Lowest level of a dodecomino with free and attractive walls

· · A · ·
B · C · ·
D E F G H
I J K · ·
· · L · ·

In the union of these 12 unit squares, a particle has the energy ∫|∇ψ|² + ∮αψ², so that ∂ψ/∂n + αψ = 0 on the boundary. Here α = −1 along the top of B, the top of E and the right of AC; and α = 0 (free, or Neumann) on every other wall. Bound the lowest eigenvalue λ, in the continuum. How does λ respond to a change of one wall?

Bounds are rounded outwards (lower ones down, upper ones up). Gaps come from the printed bounds.

A constant ψ gives λ ≤ (−1×4)/12 = −1/3. Along a straight run of squares, the energy per unit probability is at least the lowest level of an interval with the same length and end coefficients.

direction | runs | length | α at the ends | level ≥
along x | A, C | 1 | −1, 0 | −1.440
along x | B, L | 1 | 0, 0 | 0
along x | DEFGH | 5 | 0, 0 | 0
along x | IJK | 3 | 0, 0 | 0
along y | ACFKL | 5 | 0, 0 | 0
along y | BDI | 3 | −1, 0 | −1.010
along y | EJ | 2 | −1, 0 | −1.067
along y | G, H | 1 | 0, 0 | 0

No square's two runs are cheaper than A's, so slicing gives λ ≥ −1.44.

From above, try a piecewise bilinear ψ with these corner values:

 ·  ·  9 16  ·  ·
17 17  7 13  ·  ·
 6  6  5  4  1  1
 2  2  2  2  1  1
 1  1  1  1  ·  ·
 ·  ·  1  1  ·  ·

Summed over A to L, ∫|∇ψ|² = (292 + 726 + 268 + 96 + 76 + 40 + 34 + 0 + 6 + 6 + 6 + 0)/6 = 775/3 and ∫ψ² = (4702 + 5124 + 2014 + 624 + 544 + 400 + 160 + 36 + 84 + 84 + 84 + 36)/36 = 3473/9. The integral of ψ² is 1828/3 where α = −1. So λ ≤ −3159/3473 ≤ −0.9095.

Hersch's method gives each shared edge its own number p, and adds p∫ψ² over that edge to the energy on one side and −p∫ψ² on the other, which changes nothing in total. Each square then separates into intervals with these Robin coefficients at their ends (α at walls), and λ is at least the lowest square's level. The table gives each interval's two coefficients and its ground state, with rounded constants and coordinates measured within the square, and adds up the exact levels, each rounded down.

square | x ends: ground state | y ends: ground state | level ≥
A | (0, −1): cosh(1.20x) | (0.4, 0): cos(0.593(1−y)) | −1.440 + 0.351 = −1.089
B | (0, 0): 1 | (0.74, −1): cosh(1.04y + 0.89) | −1.089
C | (0, −1): cosh(1.20x) | (1.46, −0.4): sin(0.591y + 0.38) | −1.440 + 0.349 = −1.091
D | (0, −0.44): cosh(0.716x) | (0.7, −0.74): cosh(0.752y + 1.7) | −0.513 − 0.566 = −1.079
E | (0.44, −0.36): sinh(0.276x + 0.74) | (0.98, −1): cosh(1.00y + 2.2) | −0.077 − 1.007 = −1.084
F | (0.36, 1.01): cos(1.08x − 0.32) | (0.94, −1.46): cosh(1.49y + 0.74) | 1.158 − 2.232 = −1.074
G | (−1.01, 0.81): cosh(1.04(1−x) + 1.0) | (0, 0): 1 | −1.086
H | (−0.81, 0): cosh(1.04(1−x)) | (0, 0): 1 | −1.084
I | (0, −0.18): cosh(0.437x) | (0, −0.7): cosh(0.948y) | −0.192 − 0.898 = −1.090
J | (0.18, 0.14): cos(0.558x − 0.31) | (0, −0.98): cosh(1.18y) | 0.311 − 1.400 = −1.089
K | (−0.14, 0): cosh(0.383(1−x)) | (0.81, −0.94): cosh(0.964y + 1.2) | −0.147 − 0.930 = −1.077
L | (0, 0): 1 | (0, −0.81): cosh(1.04y) | −1.084

Hence λ ≥ −1.091, set by C. Subdividing tightens this. Each row below uses the optimal p on its grid for the lower bound, and Rayleigh–Ritz with piecewise biquadratic functions for the upper one. Graded parts grow as 1:3:5:… from both ends.

parts per side | numbers p | functions | lower | upper | gap/(−upper) | time
1 | 13 | 71 | −1.088 | −1.055 | 3.1% | 8 ms
2 equal | 74 | 237 | −1.076 | −1.061 | 1.4% | 20 ms
4 graded | 340 | 857 | −1.0680 | −1.0640 | 0.38% | 40 ms
8 graded | 1448 | 3249 | −1.0656 | −1.0645 | 0.10% | 0.1 s
16 graded | 5968 | 12641 | −1.06487 | −1.06460 | 0.025% | 0.5 s

With a single wall changed, the same two methods give these enclosures of λ, for seven of the 14 walls.

wall | α | lower | upper
top of E | −1 → 0 | −1.045 | −1.044
top of B | −1 → 0 | −1.057 | −1.055
right of AC | −1 → 0 | −0.9469 | −0.9467
top of GH | 0 → ∞ | −1.011 | −1.002
bottom of L | 0 → ∞ | −1.065 | −1.064
right of B | 0 → ∞ | −1.054 | −1.052
right of KL | 0 → ∞ | −1.056 | −1.054